Moment hierarchy for the spin-1/2 Heisenberg model on a partly triangle-decorated hexaboride net, J = (0.4, 1, −1)

Spins 1/2 sit on the infinite hexaboride net with an extra site joined to both ends of each bond of one kind. Its 3D cell has nine sites (A1 to A6, B1 to B3), and A6(1,0,0) is A6 shifted by (1,0,0) cells. Each cell's 21 bonds form three symmetry classes:
class 1, J₁ = 0.4: A1–A2, A1–A3, A1–A4, A1–A5, A2–A3, A2–A5, A2–A6, A3–A4, A3–A6, A4–A5, A4–A6, A5–A6 (original bonds, making octahedra)
class 2, J₂ = 1: A1–A6(1,0,0), A2–A4(0,0,1), A3–A5(0,1,0) (original bonds, making dimers)
class 3, J₃ = −1: A1–B3(1,0,0), A2–B1, A3–B2, A4–B1(0,0,−1), A5–B2(0,−1,0), A6–B3 (making three-site paths)
H = Σ J Sᵢ·Sⱼ counts each bond once, with ħ = 1. Bound the ground-state energy per site, e.

Bounds and proved ranges are rounded outwards (lower ends down, upper ends up), and a tiny safety margin can shift even round values. Gaps and percentages come from the printed numbers.

Let c₁, c₂, c₃ be the means of ⟨S·S⟩ over each class. Then e = (8/15)c₁ + (1/3)c₂ − (2/3)c₃. Adding angular momenta shows −c₃ ≥ −1/4 on a bond, c₁ + c₂ ≥ −1 on a two-arm star (A1, A2, A6(1,0,0)) and 2c₁ + c₂ ≥ −5/4 on a three-arm star (A1, A2, A3, A6(1,0,0)). Multiplying by 2/3, 2/15 and 0.2 and summing gives e ≥ −0.5500.

Any state bounds e from above. These repeat a unit along the given cell vectors, perhaps with commuting or disjoint gates on top, so that interval arithmetic can evaluate them on the infinite lattice.
optimized unit | repeated by | e ≤
18 unentangled spins | (1,1,0) (1,0,1) (0,1,1) | −0.1916
18 spins with 42 commuting gates exp(−iθSᶻSᶻ), one a bond, in local axes | (1,1,0) (1,0,1) (0,1,1) | −0.2570
one 15-site and one 3-site cluster | (1,1,0) (1,0,1) (0,1,1) | −0.2601
one 15-site and one 3-site cluster joined by three 4-site gates | (1,1,0) (1,0,1) (0,1,1) | −0.2632

The matrix ⟨P†Q⟩ over any list of operators is positive semidefinite in every state. A ground state averaged over symmetries keeps its energy, so entries can be equated under translations and 48 point operations, and many vanish or coincide by spin symmetries and time reversal. Optimizing over the remaining entries, or moments, is a semidefinite program, whose dual certificate is verified in interval arithmetic. Lists are centred on A1 and B1, with 1 included, and reach is the sum of an operator's sites' distances from the centre, in bonds. For example, with A1, A2, A6(1,0,0) as sites 0 to 2, the matrix's real part, summed over components, includes
P \ Q | S₀ | S₁ | S₂ | iS₀×S₁ | iS₀×S₂
S₀ | 3/4 | c₁ | c₂ | −c₁ | −c₂
S₁ | c₁ | 3/4 | ⟨S₁·S₂⟩ | c₁ | 0
S₂ | c₂ | ⟨S₁·S₂⟩ | 3/4 | 0 | c₂
iS₀×S₁ | −c₁ | c₁ | 0 | 3/8 − (1/2)c₁ | (1/2)⟨S₁·S₂⟩
iS₀×S₂ | −c₂ | 0 | c₂ | (1/2)⟨S₁·S₂⟩ | 3/8 − (1/2)c₂

rung | operators added (how many at each centre) | moments | e ≥ | relative gap to −0.2632 | uncertified c₁, c₂, c₃ | seconds
1 | Sᵢ to reach 1 (7+3) | 6 | −0.5751 | 119% | −0.38, −0.37, 0.38 | <0.1
2 | Sᵢ to reach 4 (101+65) | 120 | −0.5751 | 119% | −0.38, −0.37, 0.38 | 0.1
3 | Sᵢ·Sⱼ on bonds to reach 4 (35+19) | 169 | −0.3621 | 38% | −0.25, −0.62, 0.03 | 0.2
4 | Sᵢ×Sⱼ on bonds to reach 6 (86+51) | 482 | −0.3019 | 15% | −0.18, −0.49, 0.07 | 0.9
5 | rank-2 SᵢSⱼ on bonds to reach 4 (35+19) | 482 | −0.3019 | 15% | −0.18, −0.49, 0.07 | 1
6 | products of spins two steps apart to reach 2 (69+24) | 886 | −0.2948 | 12% | −0.17, −0.47, 0.07 | 2
7 | three-spin products to reach 2 (60+4) | 1324 | −0.2910 | 11% | −0.15, −0.51, 0.06 | 5
8 | Sᵢ·Sⱼ on bonds to reach 7 (156+87); rank-2 SᵢSⱼ on bonds to reach 6 (86+51); products of spins two steps apart to reach 3 (129+48); three-spin products to reach 5 (316+116) | 4455 | −0.2875 | 9.2% | −0.15, −0.52, 0.05 | 60
Rank 2 is the symmetric traceless part of the tensor product, and pairs two steps apart get all three products. Three-spin products live on connected triples, as Sᵢ(Sⱼ·Sₖ) and Sᵢ·(Sⱼ×Sₖ). The levels of a bond require −c₃ ≥ −0.25, but rungs 1 and 2 have −0.38 and −0.38. Rung 3 has −0.03.

Starting from rung 7's −0.2910, each group of operators is either dropped or extended by one shell, and the extensions' gains were used to choose rung 8:
operators | e ≥ if dropped | next reach (how many) | moments | e ≥ if extended
Sᵢ | −0.2980 | 5 (178+133) | 1857 | −0.2908
Sᵢ·Sⱼ on bonds | −0.2911 | 5 (65+43) | 1467 | −0.2910
Sᵢ×Sⱼ on bonds | −0.2987 | 7 (156+87) | 1871 | −0.2903
rank-2 SᵢSⱼ on bonds | −0.2910 | 5 (65+43) | 1467 | −0.2910
products of spins two steps apart | −0.2935 | 3 (129+48) | 1571 | −0.2905
three-spin products | −0.2948 | 3 (140+36) | 1592 | −0.2894
Dropping Sᵢ×Sⱼ on bonds costs most, 0.0077 or 28% of that rung's gap. Of the extensions that were run, that of three-spin products gains most, 0.0016 or 5.8% of that rung's gap. Adding Sᵢ·Sⱼ on bonds gained 0.213 at first, but only 0.0001 of that is lost by dropping them now.

Rung 8 raises the −0.5500 worked out above to −0.2875, with a separate certificate that isn't printed. So −0.2875 ≤ e ≤ −0.2632, which is 0.0716 to 0.0959 below the unentangled state's −0.1916. Diagonalizing 18 sites with periods (1,1,0) (1,0,1) (0,1,1) gives an uncertified −0.2911, which the lower bound rules out for the infinite lattice. Minimizing and maximizing a mean under rung 7 and e ≤ −0.2632 bounds it too.
symmetry-averaged mean | rung 8, uncertified | best trial state | proved range
c₁ | −0.146 | −0.084 | −0.229 to −0.028
c₂ | −0.522 | −0.585 | −0.741 to −0.131
c₃ | 0.053 | 0.035 | −0.014 to 0.153
S·S on A1–A6 (2 steps) | 0.172 | not run | ≥ −0.129
S·S on A1–B1 (2 steps) | −0.034 | not run | −0.181 to 0.120
S·S on A1–B3 (3 steps) | 0.064 | not run | ≥ −0.391
S·S on A1–B1(1,0,0) (3 steps) | −0.018 | not run | not run
S·S on A1–A6(1,1,0) (4 steps) | 0.049 | not run | not run

At other values of the spin S, rung 7 and a state with commuting gates, its repeating unit and angles chosen afresh for each row, give these bounds, beside the rung's uncertified means, all divided by S²:
S | e/S² ≥ | e/S² ≤ | relative gap | c₁ | c₂ | c₃ | S·S on A1–A6
1 | −0.9654 | −0.8640 | 12% | −0.61 | −1.15 | 0.39 | 0.91
3/2 | −0.8957 | −0.8280 | 8.2% | −0.58 | −0.92 | 0.42 | 0.95
2 | −0.8618 | −0.8116 | 6.2% | −0.56 | −0.81 | 0.44 | 0.97
5/2 | −0.8419 | −0.8021 | 5.0% | −0.55 | −0.74 | 0.45 | 0.97
3 | −0.8288 | −0.7960 | 4.1% | −0.54 | −0.70 | 0.46 | 0.98